Weighted clusters for a compass–Γ-type model on a bond-depleted kagome lattice, K = (−1, −1, −1), Γ = 1

Spins 1/2 with Pauli matrices σ = (X, Y, Z) sit on an infinite kagome lattice with 1/4 of its bonds removed. Its 2D cell has twelve sites (A1 to A3, B1 to B6, C1 to C3), and C3(0,−1) is C3 shifted by (0,−1) cells. Each cell's 18 bonds form three symmetry classes:
class 1, K₁ = −1: x-bonds B1–B4, B1–B5, B4–B5; y-bonds B2–B3, B2–B6, B3–B6 (making triangles)
class 2, K₂ = −1: x-bonds A1–C1, A2–C3(0,−1), A3–C2(0,1); y-bonds A1–C2, A2–C1, A3–C3 (making hexagons)
class 3, K₃ = −1: x-bonds A1–B6(−1,0), A2–B2, A3–B3; y-bonds A1–B1, A2–B4(1,−1), A3–B5 (making three-site paths)
H = Σ K σᵞᵢσᵞⱼ + Γ Σ (σᵅᵢσᵝⱼ + σᵝᵢσᵅⱼ) counts each bond once, with Γ = 1. Here γ is the bond's own axis, and α and β are the other two. Bound the ground-state energy per site, e.

Bounds are rounded outwards (lower ones down, upper ones up). Unless stated otherwise, gaps and percentages come from the printed numbers.

Let k₁, k₂, k₃ be the means of ⟨σᵞσᵞ⟩ over each class and g₁, g₂, g₃ those of ⟨σᵅσᵝ + σᵝσᵅ⟩ over each class. Then e = −0.5 k₁ − 0.5 k₂ − 0.5 k₃ + 0.5 g₁ + 0.5 g₂ + 0.5 g₃. A symmetry that permutes the bonds' axes permutes X, Y and Z with them, by a rotation that includes time reversal if the permutation is odd. One bond is diagonal in Bell states, with levels 1, 1, −3, 1. Term by term, e ≥ −(3/2) × 3 = −4.5000.

Any state bounds e from above. These repeat a unit along the given cell vectors, perhaps with commuting or disjoint gates on top, so that interval arithmetic can evaluate them on the infinite lattice.
optimized unit | repeated by | e ≤
twelve unentangled spins | (1,0) (0,1) | −1.5 + 10⁻⁶
twelve spins with 18 commuting gates exp(−iθSᶻSᶻ), one a bond, in local axes | (1,0) (0,1) | −2.0259
two 12-site clusters | (1,0) (1,−2) | −2.0115
one 12-site cluster joined by two 4-site and one 3-site gate | (1,0) (0,1) | −2.1088

For Anderson's cluster bound, spread one cell's total couplings, −6 for k₁, −6 for k₂, −6 for k₃, 6 for g₁, 6 for g₂ and 6 for g₃, over the matching terms in a cluster, to make an operator W. Averaged over its symmetry copies, ⟨W⟩ = 12e in the ground state, so e ≥ λ/12 for its lowest eigenvalue λ. The weights can be tuned, and other terms added with weights that cancel over equivalent places, since neither changes that average. These are four of 25 clusters tried with tuned weights, each the best trade-off of bound and simplicity in its size range, except III, picked as a weaker contrast:
I, B1 with its three neighbours and two further sites: B1, B4, B5, A1, C1, C2
II, B1 with its three neighbours and four further sites: B1, B4, B5, A1, C1, B6(−1,0), C2, A2(−1,1)
III, A1 with two of its four neighbours and five further sites: A1, B1, B6(−1,0), B4, B3(−1,0), A3(−1,0), A2(−1,1), C3(−1,0)
IV, a class-1 triangle with its three neighbours and three further sites: B1, B4, B5, A1, A3, A2(−1,1), C1, C2(0,1), C3(−1,0)

The table has certified lower bounds on e, with the number of free weights in brackets. The gap is from a row's best bound to the best trial state's energy, relative to that energy's magnitude, 2.1088.
cluster | sites | bonds by class | equal weights | tuned weights | added pair terms | gap | seconds
I | 6 | 3+2+1 | −2.4607 | −2.4152 (6) | −2.3814 (33) | 13% | 0.1
II | 8 | 3+2+3 | −2.3761 | −2.2528 (10) | −2.2170 (92) | 5.1% | 4
III | 8 | 2+2+4 | −2.8002 | −2.7927 (2) | −2.7872 (10) | 32% | 0.4
IV | 9 | 3+3+3 | −2.6088 | none free | −2.5992 (4) | 23% | 0.7
On II, tuned weights close 46% of the gap from −2.3761 and added pair terms 13%. The 6 sites of I beat the 8 of III by 0.4058.

Number the sites of II from 1 to 8. Each row's terms share its weight evenly.
for | terms | equal weight | mean in a ground state of that W | tuned weight
k₁ | 1–2 | −2 | 0.476 | −3.5
k₁ | 1–3 | −2 | 0.810 | −3.1
k₁ | 2–3 | −2 | 0.503 | 0.6
k₂ | 4–5 | −3 | 0.552 | −2.9
k₂ | 4–7 | −3 | 0.552 | −3.1
k₃ | 1–4 | −2 | 0.226 | −3.3
k₃ | 2–8 | −2 | 0.773 | −0.4
k₃ | 4–6 | −2 | 0.338 | −2.3
g₁ | 1–2 | 2 | −0.612 | 1.9
g₁ | 1–3 | 2 | −1.455 | 1.7
g₁ | 2–3 | 2 | −0.681 | 2.4
g₂ | 4–5 | 3 | −1.236 | 3.1
g₂ | 4–7 | 3 | −1.236 | 2.9
g₃ | 1–4 | 2 | −0.510 | 3.5
g₃ | 2–8 | 2 | −1.616 | 0.4
g₃ | 4–6 | 2 | −0.891 | 2.1
Equal weights let g₃ be −1.616 on 2–8 but −0.510 on the equivalent 1–4. Tuning gives these two terms the weights 0.40 and 3.5, and both means become −0.885 in a mixture of the tuned W's lowest states. With these rounded weights, interval Cholesky factorization proves W ≥ −27.0347, so e ≥ −2.2529. The table's −2.2528 comes from a separate certificate, with the weights tuned to seven decimals.

That optimum still tells apart operators that the lattice makes equivalent. Added terms equalize the sets (a), (b) and (c) in turn, each the best of up to four tried, using three of the 82 further free weights.
set | added terms | mean just before its turn | weight
(a) | Y₁Z₇ | −0.203 | 0.46
(a) | Z₅X₆ | −0.367 | −0.46
(b) | Y₁Y₈ | 0.252 | 0.64
(b) | Y₃Y₄ | 0.120 | −0.64
(c) | Y₂Y₄ | 0.140 | −0.29
(c) | Y₃Y₈ | 0.237 | 0.29
The 16 earlier weights are now −3.67, −1.59, −0.74, −2.68, −3.32, −2.6, −1.1, −2.3, 1.83, 2.17, 2, 3.1, 2.9, 3.78, 0.28, 1.94. With this rounding, W ≥ −26.9277, so e ≥ −2.2440, a gain of 0.0089. With unrounded weights, the three steps bring 45%, 42% and 13% of the gain. The table's −2.2170 comes from a separate certificate, with all 92 free weights tuned to seven decimals.

The best lower bound is the table's entry for II with added pair terms, whose certificate isn't printed. So −2.2170 ≤ e ≤ −2.1088, which is 0.6088 to 0.7170 below the unentangled state's −1.5. Diagonalizing 12 sites with periods (1,0) (0,1) gives an uncertified −2.1175.
uncertified mean | optimum of cluster II | best trial state | difference × coefficient in e
k₁ | 0.6237 | 0.5637 | 0.0300
k₂ | 0.5243 | 0.5028 | 0.0108
k₃ | 0.3556 | 0.3979 | −0.0212
g₁ | −0.9354 | −0.9466 | −0.0056
g₂ | −1.1636 | −1.0061 | 0.0788
g₃ | −0.8313 | −0.8006 | 0.0154
The last column adds up to 0.1082, which is cluster II's gap.

Retuning cluster II, without added terms, at other values of Γ gives these bounds, beside some of its uncertified means:
Γ | e ≥ | g₁ | g₂ | g₃
0.25 | −1.2332 | −0.78 | −0.99 | −0.57
0.5 | −1.5456 | −0.92 | −1.00 | −0.70
0.75 | −1.8856 | −0.95 | −1.09 | −0.82
1.25 | −2.6298 | −0.98 | −1.16 | −0.91
1.5 | −3.0125 | −0.99 | −1.17 | −0.92
2 | −3.7874 | −1.01 | −1.18 | −0.93
Used as a trial state at another Γ, the original ground state has energy e + (0.5 g₁ + 0.5 g₂ + 0.5 g₃)(Γ − 1), which can't be below that row's bound. Since e ≤ −2.1088, Γ = 2 gives 0.5 g₁ + 0.5 g₂ + 0.5 g₃ ≥ (−3.7874 + 2.1088)/1 ≥ −1.679 and Γ = 0.25 gives 0.5 g₁ + 0.5 g₂ + 0.5 g₃ ≤ (−1.2332 + 2.1088)/(−0.75) ≤ −1.167.